Completing the square for a well between two plateaus

(a) A particle on the line has H = −d²/dx² + V with V = −9 tanh³x + 12 tanh²x (ħ²/2m = 1). E₀ is its lowest energy. Bound E₀ from below by factorizing H, and from above by a trial state.
(b) As in (a), with V = −9 tanh³x + 36 tanh²x.

Bounds are rounded outwards (lower ones down, upper ones up). Gaps, and the percentages by which bounds miss, come from the rounded numbers as printed.

(a) Put t = tanh x ∈ (−1, 1), so that t′ = 1 − t² and V = 12t² − 9t³, which tends to 21 on the left and 3 on the right.

For real W(x), integrating ‖ψ′ + Wψ‖² by parts gives H = A†A + U, with A = d/dx + W and U = V + W′ − W². As A†A ≥ 0, E₀ ≥ inf U, and a number lies under U if the difference can be written with no negative term.

With W = at, U = −9t³ + (−a² − a + 12)t² + a, and inf U is largest near a = 1.30. For W = 4t/3,
  W′ = 4/3 − 4t²/3 and W² = 16t²/9
  U = −9t³ + 80t²/9 + 4/3
  U − 11/9 = −9t³ + 80t²/9 + 1/9 = (1 − t)[9t² + (1/9)(t + 1)] ≥ 0
so E₀ ≥ 11/9 > 1.222.

With W = bt³ + at, U = −b²t⁶ − (2ab + 3b)t⁴ − 9t³ + (−a² − a + 3b + 12)t² + a, and inf U is largest near a = 1.97 and b = −1.08. For W = 2t − 5t³/4,
  W′ = 15t⁴/4 − 23t²/4 + 2 and W² = 25t⁶/16 − 5t⁴ + 4t²
  U = −25t⁶/16 + 35t⁴/4 − 9t³ + 9t²/4 + 2
  U − 464/243 = −25t⁶/16 + 35t⁴/4 − 9t³ + 9t²/4 + 22/243 = (t − 2/3)²[(22/9)(t + 1/6)² + t²(1 − t)(25t/16 + 175/48) + 83t²/144] + (11/36)(t − 4/9)² ≥ 0
so E₀ ≥ 464/243 > 1.909.

With W = kt² + bt + a, U = −k²t⁴ − (2bk + 2k + 9)t³ + (−2ak − b² − b + 12)t² + (2k − 2ab)t + b − a², and inf U is largest near a = −0.430, b = 2.56 and k = −1.33. For W = −13t²/10 + 51t/20 − 9/20,
  W′ = 13t³/5 − 51t²/20 − 13t/5 + 51/20 and W² = 169t⁴/100 − 663t³/100 + 3069t²/400 − 459t/200 + 81/400
  U = −169t⁴/100 + 23t³/100 + 711t²/400 − 61t/200 + 939/400
  U − 93/40 = (t − 1/12)²[(1 − t)(169t/100 + 209/120) + 187/4800] + (467/46080 − 17t/2160) ≥ 0
so E₀ ≥ 93/40 = 2.325.

Upper bound. The mean energy of any trial state is at least E₀. Take ψ = φ = e^(x/2) sech²x, so that ψ′/φ = 1/2 − 2t. Averaging over the normalized φ², (n + 4)⟨tⁿ⁺¹⟩ = n⟨tⁿ⁻¹⟩ + ⟨tⁿ⟩, so ⟨t⟩ = 1/4, ⟨t²⟩ = 1/4 and ⟨t³⟩ = 1/8. Then
  kinetic = ⟨4t² − 2t + 1/4⟩ = 1 − 1/2 + 1/4 = 3/4
  potential = ⟨−9t³ + 12t²⟩ = −9/8 + 3 = 15/8
and E₀ ≤ 3/4 + 15/8 = 21/8 = 2.625.

A more flexible state does better. Take ψ = (1 − 3t/4)φ with φ = e^(4x/3) sech²x, so that ψ′/φ = 9t²/4 − 3t + 7/12. Averaging over the normalized φ², (n + 4)⟨tⁿ⁺¹⟩ = n⟨tⁿ⁻¹⟩ + (8/3)⟨tⁿ⟩, so ⟨t⟩ = 2/3, ⟨t²⟩ = 5/9, ⟨t³⟩ = 38/81, ⟨t⁴⟩ = 709/1701 and ⟨t⁵⟩ = 1906/5103. Then
  norm = ⟨9t²/16 − 3t/2 + 1⟩ = 5/16 − 1 + 1 = 5/16
  kinetic = ⟨81t⁴/16 − 27t³/2 + 93t²/8 − 7t/2 + 49/144⟩ = 709/336 − 19/3 + 155/24 − 7/3 + 49/144 = 61/252
  potential = ⟨−81t⁵/16 + 81t⁴/4 − 27t³ + 12t²⟩ = −953/504 + 709/84 − 38/3 + 20/3 = 277/504
and E₀ ≤ (61/252 + 277/504)/(5/16) = 38/15 < 2.534.

So 2.325 ≤ E₀ ≤ 2.534, a gap of 43% of the binding energy (0.482 below the continuum at 3). Numerically (uncertified) E₀ ≈ 2.5179. On the same scale the lower bounds 1.222, 1.909 and 2.325 miss it by 269%, 126% and 40%, and the upper bounds 2.625 and 2.534 by 22% and 3.3%. In the numerical state, and for the last W, ⟨A†A⟩ makes up 1% of E₀ − 93/40 and ⟨U − 93/40⟩ the other 99%.

(b) Put t = tanh x ∈ (−1, 1), so that t′ = 1 − t² and V = 36t² − 9t³, which tends to 45 on the left and 27 on the right.

With W = at, U = −9t³ + (−a² − a + 36)t² + a, and inf U is largest near a = 4.72. For W = 14t/3,
  W′ = 14/3 − 14t²/3 and W² = 196t²/9
  U = −9t³ + 86t²/9 + 14/3
  U − 14/3 = 86t²/9 − 9t³ = t²(86/9 − 9t) ≥ 0
so E₀ ≥ 14/3 > 4.666.

With W = bt³ + at, U = −b²t⁶ − (2ab + 3b)t⁴ − 9t³ + (−a² − a + 3b + 36)t² + a, and inf U is largest near a = 5.15 and b = −0.721. For W = 41t/8 − 3t³/4,
  W′ = 9t⁴/4 − 59t²/8 + 41/8 and W² = 9t⁶/16 − 123t⁴/16 + 1681t²/64
  U = −9t⁶/16 + 159t⁴/16 − 9t³ + 151t²/64 + 41/8
  U − 41/8 = −9t⁶/16 + 159t⁴/16 − 9t³ + 151t²/64 = (1296/151)t²(t − 151/288)² + (9/16)t⁴(t + 1)(1 − t) + 957t⁴/1208 ≥ 0
so E₀ ≥ 41/8 = 5.125.

Upper bound. Take ψ = φ = e^(x/5) (sech x)^(27/5), so that ψ′/φ = 1/5 − 27t/5. Averaging over the normalized φ², (n + 54/5)⟨tⁿ⁺¹⟩ = n⟨tⁿ⁻¹⟩ + (2/5)⟨tⁿ⟩, so ⟨t⟩ = 1/27, ⟨t²⟩ = 137/1593 and ⟨t³⟩ = 1/118. Then
  kinetic = ⟨729t²/25 − 54t/25 + 1/25⟩ = 3699/1475 − 2/25 + 1/25 = 728/295
  potential = ⟨−9t³ + 36t²⟩ = −9/118 + 548/177 = 1069/354
and E₀ ≤ 728/295 + 1069/354 = 9713/1770 < 5.488.

So 5.125 ≤ E₀ ≤ 5.488, a gap of 6.6% of the zero-point energy. Numerically (uncertified) E₀ ≈ 5.4816. On the same scale the lower bounds 4.666 and 5.125 miss it by 15% and 6.5%, and the upper by 0.12%. In the numerical state, and for the last W, ⟨A†A⟩ makes up 15% of E₀ − 41/8 and ⟨U − 41/8⟩ the other 85%.